Delsarte–Yudin bounds for 105 particles on the sphere S² with the flat-topped repulsion exp(−(r/0.6)⁴)

N = 105 classical particles lie on the unit sphere in ℝ³, and r is the chord between two. The energy E sums exp(−(r/0.6)⁴) over all 5460 pairs, and E₀ is its minimum. Particles may coincide.

Bounds are rounded outwards (lower ones down, upper ones up). Gaps and the slack on the trial come from the printed bounds, and shares of the slack are rounded so that they add up.

Write exp(−(r/0.6)⁴) as f(t), with t = x·y = 1 − r²/2. The zonal polynomials of S² are P₁ = t, P₂ = (3t² − 1)/2, P₃ = (5t³ − 3t)/2, P₄ = (35t⁴ − 30t² + 3)/8, P₅ = (63t⁵ − 70t³ + 15t)/8, … By the addition theorem, each structure factor S_k = 1 + (2/105) Σ_pairs P_k(t) is a sum of squares. For h = Σ c_k P_k,
E = 5512.5 c₀ − 52.5 h(1) + Σ_pairs (f − h) + 52.5 Σ_(k≥1) c_k S_k,
so E₀ ≥ 5512.5 c₀ − 52.5 h(1) if h ≤ f and c₁, c₂, … ≥ 0. Numerically f = 0.0798 + 0.215 P₁ + 0.287 P₂ + 0.281 P₃ + 0.212 P₄ + 0.111 P₅ + 0.0154 P₆ − 0.0481 P₇ − 0.0714 P₈ − 0.0623 P₉ + … The negative P₇ term rules out h = f.

Linear programs find h, and interval arithmetic proves h ≤ f. The dual optimum (uncertified) gives a particle w partners at each contact point t, and its first negative S_k shows the least degree worth trying next. Up to degree 2 nothing beats h = 0 noticeably.
degree | t (w) with w ≥ 0.01 | f(t) | lower bound | next S_k ≤ −0.002 (k ≤ 30) | seconds
3 | −0.582 (52), 0.562 (52) | <10⁻¹², 0.003 | 7 | S₄ = −39 | 0.05
4 | −1 (11.5), −0.297 (53.3), 0.673 (39.2) | <10⁻¹², <10⁻¹², 0.037 | 75 | S₅ = −41 | 0.07
5 | −0.785 (27.9), −0.044 (44.7), 0.707 (29.3), 1 (2.1) | <10⁻¹², <10⁻¹², 0.071, 1 | 219.8 | S₆ = −25 | 0.04
7 | −0.957 (7.9), −0.609 (27.9), 0.028 (36.3), 0.664 (27.8), 1 (4.1) | <10⁻¹², <10⁻¹², <10⁻¹², 0.031, 1 | 260.4 | S₁₀ = −14 | 0.06
10 | −1 (4.8), −0.724 (17.2), −0.509 (14.7), 0.033 (35.4), 0.664 (27.8), 1 (4.1) | <10⁻¹², <10⁻¹², <10⁻¹², <10⁻¹², 0.031, 1 | 260.7 | S₁₁ = −9.3 | 0.07
14 | −0.997 (5.3), −0.66 (27.7), −0.119 (14.5), 0.068 (24.6), 0.662 (27.8), 1 (4.2) | <10⁻¹², <10⁻¹², <10⁻¹², 2×10⁻¹², 0.029, 1 | 261.2 | S₁₅ = −0.14 | 0.07
30 | −0.998 (5.3), …, −0.106 (14.8), 0.071 (23.6), 0.662 (27.8), 1 (4.2) | <10⁻¹², …, <10⁻¹², 3×10⁻¹², 0.029, 1 | 261.2 | – | 0.1

The best of 300 descents puts the particles on 21 sites, to within r = 0.02: 2 sites holding 6, 17 sites holding 5 and 2 sites holding 4. Between sites t runs from −0.998 to 0.73. Its S_k start 0.013, 0.029, 0.021, 0.017, 0.079, 0.28, 2.2, 26, 3.2. Its verified energy gives 261.2 ≤ E₀ ≤ 272.8. Random positions average 435.5, so the correlation energy (the amount that the upper bound saves) is 162.7. Relative to the correlation energy, the gap is 163% at degree 3, 122% at 4, 33% at 5, 7.6% at 7, 7.4% at 10, 7.1% at 14 and 7.1% at 30.

A short certificate is exactly
h = 0.05669 + 0.1576 P₁ + 0.2191 P₂ + 0.2242 P₃ + 0.1786 P₄ + 0.1084 P₅ + 0.0455 P₆ + 0.0099 P₇,
with h ≤ f proved on 17 subintervals. It has h(1) = 0.99999 against f(1) = 1, so E₀ ≥ 260.0. Its slack on the trial is 12.8. From unrounded values, the S_k supply 24.7% of that, including S₂ (2.6%), S₅ (3.5%), S₆ (5.2%) and S₇ (9.2%). The table shares out the rest, assigning the trial's pairs to the nearest local minimum of f − h.
t | P₁, P₂, P₃, P₄, P₅, P₆, P₇ | f | h | pairs | share of slack
−0.955 | −0.955, 0.868, −0.745, 0.594, −0.425, 0.249, −0.078 | <10⁻¹² | −0.00007 | 360 | 0.5%
−0.609 | −0.609, 0.056, 0.349, −0.414, 0.175, 0.15, −0.319 | <10⁻¹² | −0.00008 | 1385 | 2.0%
0.028 | 0.028, −0.499, −0.042, 0.372, 0.052, −0.307, −0.061 | <10⁻¹² | −0.00006 | 1999 | 12.4%
0.664 | 0.664, 0.161, −0.264, −0.428, −0.3, −0.009, 0.246 | 0.03067 | 0.03055 | 1504 | 60.4%
1 | 1, 1, 1, 1, 1, 1, 1 | 1.00000 | 0.99999 | 212 | under 0.1%

The same h gives E₀ ≥ 0.028345N² − 0.499995N for every N.
N | lower | trial's sites × occupancy | upper
103 | 249.2 | 2×6 + 12×5 + 7×4 + 1×3 | 264.4
104 | 254.5 | 3×6 + 14×5 + 4×4 | 268.0
105 | 260.0 | 2×6 + 17×5 + 2×4 | 272.8
106 | 265.4 | 1×6 + 16×5 + 5×4 | 280.2
107 | 271.0 | 9×6 + 9×5 + 2×4 | 285.6

Must particles come close? If all pairs have r ≥ r₀, h ≤ f is only needed there, and degree 30 gives E ≥ 261.5 for r₀ = 0.02, E ≥ 263.2 for r₀ = 0.05 and E ≥ 274.5 for r₀ = 0.1. The last exceeds the upper bound, so every ground state has a pair with r < 0.1.